Order of two Bloch levels at k = (1/2, 1/2) in a centred rectangular lattice with plane group c2mm

A particle in the infinite continuum has H = −∇² + V, with

V = −2 C₁
C₁ = cos x cos y

The coordinates are the phases bᵢ·r of the conventional cell's reciprocal basis, so ∇² = ∂x² + 0.75∂y², with energies in units of ħ²b₁²/2m. Reciprocal vectors G = (h, j) have integer entries with h + j even, and |G|² = h² + 0.75j².

At Bloch vector k = (1/2, 1/2), sector A is odd under (x, y) → (−x, −y). Sector B is even under (−x, −y). Bound their lowest levels, E_A and E_B, and Δ = E_B − E_A.

Bounds are rounded outwards (lower ones down, upper ones up). Percentages, and bounds on Δ for this V, come from the printed numbers.

Term by term, V ≥ v = −(2×1) = −2.

Sector A has symmetrized waves of kinetic energy 0.4375, 1.9375, 2.4375, …, of which six are needed.

function | kinetic energy t | mean square
f₁ = sin(x/2 + y/2) | 0.4375 | 1/2
f₂ = sin(x/2 − 3y/2) | 1.9375 | 1/2
f₃ = sin(3x/2 − y/2) | 2.4375 | 1/2
f₄ = sin(3x/2 + 3y/2) | 3.9375 | 1/2
f₅ = sin(x/2 + 5y/2) | 4.9375 | 1/2
f₆ = sin(3x/2 − 5y/2) | 6.9375 | 1/2

C₁f₁ = −(1/4) f₁ − (1/4) f₂ + (1/4) f₃ + (1/4) f₄
Vf₁ = 0.5 f₁ + 0.5 f₂ − 0.5 f₃ − 0.5 f₄
C₁f₂ = −(1/4) f₁ + (1/4) f₃ − (1/4) f₅ + (1/4) f₆
Vf₂ = 0.5 f₁ − 0.5 f₃ + 0.5 f₅ − 0.5 f₆

So f₁ has energy θ = 0.4375 + 0.5 = 0.9375, and squared couplings (after normalization) w₂ = 0.5² = 0.25, w₃ = 0.5² = 0.25 and w₄ = 0.5² = 0.25. Orthogonal to f₁ and f₂, H ≥ t + v ≥ 2.4375 − 2 = 0.4375. So E = 0.07 is a lower bound if the Schur complement of H − E on f₁ and f₂ is nonnegative. Each other function lowers that by at most the product of its couplings over t + v − E, which leaves 1/2 × [[a, b], [b, c]], with
a = 0.8675 − 0.25/0.3675 − 0.25/1.8675 ≥ 0.053
c = 1.8675 − 0.25/0.3675 − 0.25/2.8675 − 0.25/4.8675 ≥ 1.048
|b| = |0.5 − 0.25/0.3675| ≤ 0.181
As a > 0 and ac ≥ b², E_A ≥ 0.07. From above, f₁ + u f₂ has energy (0.9375 + u + 1.9375 u²)/(1 + u²), and u = −0.41 gives E_A ≤ 0.74.

Sector B starts at t = 0.4375, 1.9375, 2.4375, …, of which six are needed.

function | t | mean square
g₁ = cos(x/2 + y/2) | 0.4375 | 1/2
g₂ = cos(x/2 − 3y/2) | 1.9375 | 1/2
g₃ = cos(3x/2 − y/2) | 2.4375 | 1/2
g₄ = cos(3x/2 + 3y/2) | 3.9375 | 1/2
g₅ = cos(x/2 + 5y/2) | 4.9375 | 1/2
g₆ = cos(3x/2 − 5y/2) | 6.9375 | 1/2

C₁g₁ = (1/4) g₁ + (1/4) g₂ + (1/4) g₃ + (1/4) g₄
Vg₁ = −0.5 g₁ − 0.5 g₂ − 0.5 g₃ − 0.5 g₄
C₁g₂ = (1/4) g₁ + (1/4) g₃ + (1/4) g₅ + (1/4) g₆
Vg₂ = −0.5 g₁ − 0.5 g₃ − 0.5 g₅ − 0.5 g₆

Here θ = 0.4375 − 0.5 = −0.0625, and w₂ = 0.5² = 0.25, w₃ = 0.5² = 0.25 and w₄ = 0.5² = 0.25. Keeping g₁ and g₂, with E = −0.635 below 2.4375 − 2:
a = 0.5725 − 0.25/1.0725 − 0.25/2.5725 ≥ 0.2422
c = 2.5725 − 0.25/1.0725 − 0.25/3.5725 − 0.25/5.5725 ≥ 2.2245
|b| = |−0.5 − 0.25/1.0725| ≤ 0.7332
As a > 0 and ac ≥ b², E_B ≥ −0.635. From above, g₁ + u g₂ has energy (−0.0625 − u + 1.9375 u²)/(1 + u²), and u = 0.24 gives E_B ≤ −0.180.

So far −1.375 ≤ Δ ≤ −0.25, which already puts B lower. Now let P project on a sector's n functions of least kinetic energy, listed above or not. Ritz's upper bound ignores the rest. Schur's lower bound keeps the couplings to them, but lowers V to −2 among them. Aronszajn's lowers W = V + 2 ≥ 0 to WP(PWP)⁻¹PW, and also bounds the second level, which Temple's inequality needs.

sector | n | Ritz (upper) | Schur | Aronszajn | Temple | (upper − best lower)/splitting | time
A | 1 | 0.94 | −0.36 | −0.22 | no bound | 119% | 2 ms
A | 3 | 0.69 | 0.50 | 0.52 | 0.32 | 17% | 2 ms
A | 7 | 0.5951 | 0.5929 | 0.5930 | 0.5801 | 0.22% | 2 ms
A | 16 | 0.5934269 | 0.5934253 | 0.5934253 | 0.5933987 | 0.00016% | 2 ms
B | 1 | −0.06 | −0.74 | −0.60 | −3.63 | 55% | 2 ms
B | 3 | −0.314 | −0.422 | −0.411 | −0.459 | 10% | 2 ms
B | 7 | −0.3789 | −0.3817 | −0.3815 | −0.3876 | 0.27% | 3 ms
B | 16 | −0.38103014 | −0.38103087 | −0.38103085 | −0.38103648 | 7.3×10⁻⁵% | 4 ms

Hence −0.97445775 ≤ Δ ≤ −0.97445544, and B is lower. Among all the levels at this k (uncertified), E_A is band 2 and E_B is band 1.

First-order perturbation theory gives Δ = −1. Second order gives 0.9375 − 0.25/1.5 − 0.25/2 − 0.25/3.5 ≈ 0.574 for A, which is provably too low, by about 2.0% of |Δ|. For B it gives −0.0625 − 0.25/1.5 − 0.25/2 − 0.25/3.5 ≈ −0.426, which is provably too low, by about 4.6% of |Δ|.

With λV in place of V, second order predicts Δ ≈ −λ.

λ | predicted | certified Δ
−1 | 1.00 | [0.974, 0.975]
0.25 | −0.250 | [−0.250, −0.249]
0.5 | −0.500 | [−0.497, −0.496]
1 | −1.00 | [−0.975, −0.974]
2 | −2.00 | [−1.82, −1.81]
4 | −4.00 | [−2.98, −2.97]